Ground-state bootstrap of coupled anharmonic modes

On the whole of ℝ³, with ħ = 1, H = ½(p_x² + p_y² + p_z²) + V and
  V = 0.5x² + x⁴ + 0.5y² + y⁴ + 0.5z² − 0.25x³y − 0.1xyz − 0.25y²z.
Bound the ground energy E₀ on both sides.

Bounds, including derived ones, are rounded outwards (lower ones down, upper ones up). Widths and growth factors come from the printed numbers, and keep two significant digits.

The ground state is invariant under (x, y) → (−x, −y). The partial derivatives of V are
  V_x = 4x³ − 0.75x²y − 0.1yz + x
  V_y = −0.25x³ + 4y³ − 0.1xz − 0.5yz + y
  V_z = −0.1xy − 0.25y² + z
Stationarity, ⟨[H, O]⟩ = 0, gives
  O = xp_x: ⟨p_x²⟩ = 4⟨x⁴⟩ − 0.75⟨x³y⟩ − 0.1⟨xyz⟩ + ⟨x²⟩
  O = yp_y: ⟨p_y²⟩ = −0.25⟨x³y⟩ + 4⟨y⁴⟩ − 0.1⟨xyz⟩ − 0.5⟨y²z⟩ + ⟨y²⟩
  O = zp_z: ⟨p_z²⟩ = −0.1⟨xyz⟩ − 0.25⟨y²z⟩ + ⟨z²⟩
  O = p_z: −0.1⟨xy⟩ − 0.25⟨y²⟩ + ⟨z⟩ = 0
  O = xp_y − yp_x: −0.25⟨x⁴⟩ − 4⟨x³y⟩ + 0.75⟨x²y²⟩ + 4⟨xy³⟩ − 0.1⟨x²z⟩ − 0.5⟨xyz⟩ + 0.1⟨y²z⟩ = 0
So E₀ = ⟨ε⟩, with ε = 3x⁴ − 0.75x³y + 3y⁴ − 0.25xyz − 0.625y²z + x² + y² + z².

Every state has ⟨O†O⟩ ≥ 0, and the ground state also has ⟨O†[H, O]⟩ ≥ 0, as O cannot lower its energy. For O = ∂_x + W, with a polynomial W, these are ⟨P⟩ ≥ 0 and ⟨N⟩ ≥ 0, where
  P = xV_x + W² − W_x, N = ½V_xx − 2WV_x + 0.5|∇W|², and likewise in the other variables.

From below:
  O = ∂_x + 1.4x: P₁ = 4x⁴ − 0.75x³y − 0.1xyz + 2.96x² − 1.4
  O = ∂_y + 1.4y: P₂ = −0.25x³y + 4y⁴ − 0.1xyz − 0.5y²z + 2.96y² − 1.4
  O = ∂_z + 0.9z − 0.1xy − 0.2y²: P₃ = 0.01x²y² + 0.04xy³ + 0.04y⁴ − 0.28xyz − 0.61y²z + 1.81z² − 0.9
  ε − 0.5P₁ − 0.5P₂ − 0.5P₃ = x⁴ − 0.25x³y − 0.005x²y² − 0.02xy³ + 0.98y⁴ − 0.01xyz − 0.07y²z − 0.48x² − 0.48y² + 0.095z² + 1.85
This equals 1.7 + vᵀGv, where the positive pivots of G's Gaussian elimination show that it is a sum of squares:
  v = (z, y², xy, x², 1), G = [0.095, −0.035, −0.005, 0, 0; −0.035, 0.98, −0.01, −0.1, −0.24; −0.005, −0.01, 0.195, −0.125, 0; 0, −0.1, −0.125, 1, −0.24; 0, −0.24, 0, −0.24, 0.15], pivots ≈ 0.095, 0.97, 0.19, 0.91, 0.012
Hence E₀ ≥ 1.7.

From above:
  O = ∂_x + 2.5x: N₄ = −20x⁴ + 3.75x³y + 0.5xyz + x² − 0.75xy + 3.625
  O = ∂_y + 2.5y: N₅ = 1.25x³y − 20y⁴ + 0.5xyz + 2.5y²z + y² − 0.25z + 3.625
  O = ∂_z + z + 0.1xy: N₆ = 0.02x²y² + 0.05xy³ + 0.5y²z + 0.005x² + 0.005y² − 2z² + 1
  −ε − 0.22N₄ − 0.22N₅ − 0.51N₆ + 0.02V_z = 1.4x⁴ − 0.35x³y − 0.0102x²y² − 0.0255xy³ + 1.4y⁴ + 0.03xyz − 0.18y²z − 1.22255x² + 0.163xy − 1.22755y² + 0.02z² + 0.075z − 2.105
This equals −2.67 + vᵀGv:
  v = (z, y², xy, x², 1), G = [0.02, −0.09, 0.015, 0, 0.0375; −0.09, 1.4, −0.01275, −0.03, −0.613775; 0.015, −0.01275, 0.0498, −0.175, 0.0815; 0, −0.03, −0.175, 1.4, −0.611275; 0.0375, −0.613775, 0.0815, −0.611275, 0.565], pivots ≈ 0.020, 1.0, 0.036, 0.55, 0.017
Hence E₀ ≤ 2.67.

Give weight 1 to x and y and weight 2 to z and each momentum. Both conditions, for all O up to a total weight, and stationarity, for products of two such O, form a semidefinite program in the moments. Its least and greatest ⟨H⟩ bound E₀, and its duals are checked exactly. The width between the bounds is relative to the zero-point energy, E₀ − min V ≈ 2.10.

constraints | free moments | lower | upper | width | seconds
⟨V⟩ with position moments only | 13 | −0.0001 | none | — | 0.01
weight 2, without ⟨O†[H, O]⟩ ≥ 0 | 11 | 1.79 | none | — | 0.02
weight 2 (10 operators) | 11 | 1.79 | 2.64 | 0.40 | 0.06
weight 3 (22 operators) | 34 | 2.1017 | 2.133 | 0.015 | 0.1
weight 4 (49 operators) | 68 | 2.1040097 | 2.10421 | 9.5×10⁻⁵ | 0.8
weight 5 (91 operators) | 146 | 2.10401438 | 2.10401458 | 9.5×10⁻⁸ | 7

Trial states give E₀ ≤ 2.1055 (Hartree product) and E₀ ≤ 2.10401440 (24 oscillator states a variable). The bootstrap's upper bound passes the first at weight 4.

With constraints left out at weight 4, each bound's distance from the opposite end of the best interval, [2.10401438, 2.10401440], grows by the factor in brackets:

restriction | lower | upper
no product of two momenta | 2.103944 (×15) | 2.10428 (×1.4)
no O above weight 2 mixes three variables | 2.1040096 (×1.0) | 2.10421 (×1.0)
⟨O†O⟩ only without momenta | 1.96 (×31000) | 2.142 (×190)
⟨O†O⟩ only to weight 3 | 2.1026 (×300) | 2.1091 (×26)
no O of weight 4 acts on x | 2.1029 (×240) | 2.119 (×77)

The same constraints bound other means. The further columns are uncertified.

mean of | certified at weight 4 | a loose optimum at weight 2, without ⟨O†[H, O]⟩ ≥ 0 | Hartree product state
z | [0.06527, 0.06528] | 0.084 | 0.065
x² | [0.25726, 0.25763] | 0.3297 | 0.26
y² | [0.25857, 0.25859] | 0.33 | 0.26
z² | [0.50517, 0.50518] | 0.51 | 0.50
xy | [0.006318, 0.006350] | 0.0066 | 0 within 10⁻⁴
y²z² | [0.13162, 0.13164] | not fixed | 0.13
x²z² | [0.13000, 0.13019] | not fixed | 0.13
x⁴ | [0.18290, 0.18308] | 0.1105 | 0.18
p_x² | [0.98496, 0.98532] | 0.76 | 0.99

The loose optimum has ⟨x⁴⟩/⟨x²⟩² = 1.02, while the true ratio is in [2.755, 2.767]. The covariance of x and y is in [0.006318, 0.006350], so they are correlated. The harmonic approximation min V + ½Σω, with min V ≈ 0 and ω ≈ 1, 1, 1, gives 1.5, which is provably too low.